Moment hierarchy for the spin-1/2 Heisenberg model on the breathing kagome lattice, J = (1, 0.2)

Spins 1/2 sit on the infinite breathing kagome lattice. Its 2D cell has three sites (A1 to A3), and A2(1,−1) is A2 shifted by (1,−1) cells. Each cell's six bonds form two symmetry classes:
class 1, J₁ = 1: A1–A2, A1–A3, A2–A3 (making triangles)
class 2, J₂ = 0.2: A1–A2(1,−1), A1–A3(0,−1), A2–A3(−1,0) (making triangles)
H = Σ J Sᵢ·Sⱼ counts each bond once, with ħ = 1. Bound the ground-state energy per site, e.

Bounds and proved ranges are rounded outwards (lower ends down, upper ends up), and a tiny safety margin can shift even round values. Gaps and percentages come from the printed numbers.

Let c₁, c₂ be the means of ⟨S·S⟩ over each class. Then e = c₁ + 0.2 c₂. Adding angular momenta shows 3c₂ ≥ −3/4 on a triangle (A1, A3(0,−1), A2(1,−1)) and 3c₁ ≥ −3/4 on a triangle (A1, A2, A3). Multiplying by 1/15 and 1/3 and summing gives e ≥ −0.3000.

Any state bounds e from above. These repeat a unit along the given cell vectors, perhaps with commuting or disjoint gates on top, so that interval arithmetic can evaluate them on the infinite lattice.
optimized unit | repeated by | e ≤
three unentangled spins | (1,0) (0,1) | −0.15 + 10⁻⁶
three spins with 6 commuting gates exp(−iθSᶻSᶻ), one a bond, in local axes | (1,0) (0,1) | −0.2637
one 12-site cluster | (2,−2) (1,1) | −0.2765
one 12-site cluster joined by three 3-site gates | (2,0) (0,2) | −0.2765

The matrix ⟨P†Q⟩ over any list of operators is positive semidefinite in every state. A ground state averaged over symmetries keeps its energy, so entries can be equated under translations and 6 point operations, and many vanish or coincide by spin symmetries and time reversal. Optimizing over the remaining entries, or moments, is a semidefinite program, whose dual certificate is verified in interval arithmetic. The list is centred on A1, with 1 included, and reach is the sum of an operator's sites' distances from the centre, in bonds. For example, with A1, A2, A3(0,−1) as sites 0 to 2, the matrix's real part, summed over components, includes
P \ Q | S₀ | S₁ | S₂ | iS₀×S₁ | iS₀×S₂
S₀ | 3/4 | c₁ | c₂ | −c₁ | −c₂
S₁ | c₁ | 3/4 | ⟨S₁·S₂⟩ | c₁ | 0
S₂ | c₂ | ⟨S₁·S₂⟩ | 3/4 | 0 | c₂
iS₀×S₁ | −c₁ | c₁ | 0 | 3/8 − (1/2)c₁ | (1/2)⟨S₁·S₂⟩
iS₀×S₂ | −c₂ | 0 | c₂ | (1/2)⟨S₁·S₂⟩ | 3/8 − (1/2)c₂

rung | operators added (how many) | moments | e ≥ | relative gap to −0.2765 | uncertified c₁, c₂ | seconds
1 | Sᵢ to reach 1 (5) | 4 | −0.4501 | 63% | −0.38, −0.38 | <0.1
2 | Sᵢ to reach 5 (67) | 70 | −0.4501 | 63% | −0.38, −0.38 | <0.1
3 | Sᵢ·Sⱼ on bonds to reach 5 (34) | 133 | −0.3001 | 8.5% | −0.25, −0.25 | <0.1
4 | Sᵢ×Sⱼ on bonds to reach 7 (64) | 379 | −0.3001 | 8.5% | −0.25, −0.25 | 0.3
5 | rank-2 SᵢSⱼ on bonds to reach 5 (34) | 379 | −0.3001 | 8.5% | −0.25, −0.25 | 0.2
6 | products of spins two steps apart to reach 3 (60) | 926 | −0.2957 | 6.9% | −0.25, −0.24 | 1
7 | three-spin products to reach 3 (56) | 1363 | −0.2898 | 4.8% | −0.25, −0.21 | 3
8 | Sᵢ·Sⱼ on bonds to reach 10 (118); Sᵢ×Sⱼ on bonds to reach 8 (76); rank-2 SᵢSⱼ on bonds to reach 8 (76); products of spins two steps apart to reach 7 (348); three-spin products to reach 7 (240) | 6969 | −0.2881 | 4.2% | −0.25, −0.20 | 170
Rank 2 is the symmetric traceless part of the tensor product, and pairs two steps apart get all three products. Three-spin products live on connected triples, as Sᵢ(Sⱼ·Sₖ) and Sᵢ·(Sⱼ×Sₖ). The levels of a triangle require 3c₂ ≥ −0.75, but rungs 1 and 2 have −1.14 and −1.14. Rung 3 has −0.75.

Starting from rung 7's −0.2898, each group of operators is either dropped or extended by one shell, and the extensions' gains were used to choose rung 8:
operators | e ≥ if dropped | next reach (how many) | moments | e ≥ if extended
Sᵢ | −0.2909 | 6 (95) | 1610 | −0.2898
Sᵢ·Sⱼ on bonds | −0.2899 | 6 (44) | 1405 | −0.2898
Sᵢ×Sⱼ on bonds | −0.2916 | 8 (76) | 1467 | −0.2898
rank-2 SᵢSⱼ on bonds | −0.2898 | 6 (44) | 1405 | −0.2898
products of spins two steps apart | −0.2913 | 4 (114) | 1726 | −0.2896
three-spin products | −0.2957 | 4 (88) | 1855 | −0.2894
Dropping three-spin products costs most, 0.0059 or 44% of that rung's gap. Of the extensions that were run, that of three-spin products gains most, 0.0004 or 3.0% of that rung's gap. Adding Sᵢ·Sⱼ on bonds gained 0.15 at first, but only 0.0001 of that is lost by dropping them now.

Rung 8 raises the −0.3000 worked out above to −0.2881, with a separate certificate that isn't printed. So −0.2881 ≤ e ≤ −0.2765, which is 0.1265 to 0.1381 below the unentangled state's −0.15. Diagonalizing 18 sites with periods (2,−2) (1,2) gives an uncertified −0.2839. Minimizing and maximizing a mean under rung 7 and e ≤ −0.2765 bounds it too.
symmetry-averaged mean | rung 8, uncertified | best trial state | proved range
c₁ | −0.248 | −0.249 | −0.251 to −0.228
c₂ | −0.198 | −0.135 | −0.239 to −0.132
S·S on A1–A2(1,0) (2 steps) | 0.021 | not run | −0.157 to 0.210
S·S on A1–A1(0,1) (2 steps) | 0.035 | not run | −0.161 to 0.208
S·S on A1–A1(1,0) (3 steps) | −0.034 | not run | ≥ −0.362
S·S on A1–A2(−1,0) (3 steps) | 0.014 | not run | −0.204 to 0.220
S·S on A1–A1(1,1) (4 steps) | −0.019 | not run | not run

At other values of J₂, rung 7 and a state with commuting gates, its repeating unit and angles chosen afresh for each row, give these bounds, beside the rung's uncertified means:
J₂ | e ≥ | e ≤ | relative gap | c₁ | c₂ | S·S on A1–A2(1,0)
−0.4 | −0.3272 | −0.3064 | 6.8% | −0.24 | 0.21 | −0.13
−0.2 | −0.2872 | −0.2752 | 4.4% | −0.25 | 0.19 | −0.12
0 | −0.2501 | −0.2499 | 0.080% | −0.25 | −0.03 | −0.01
0.4 | −0.3321 | −0.2833 | 17% | −0.25 | −0.22 | 0.03
0.6 | −0.3762 | −0.3094 | 22% | −0.24 | −0.22 | 0.03
1 | −0.4681 | −0.3769 | 24% | −0.23 | −0.23 | 0.03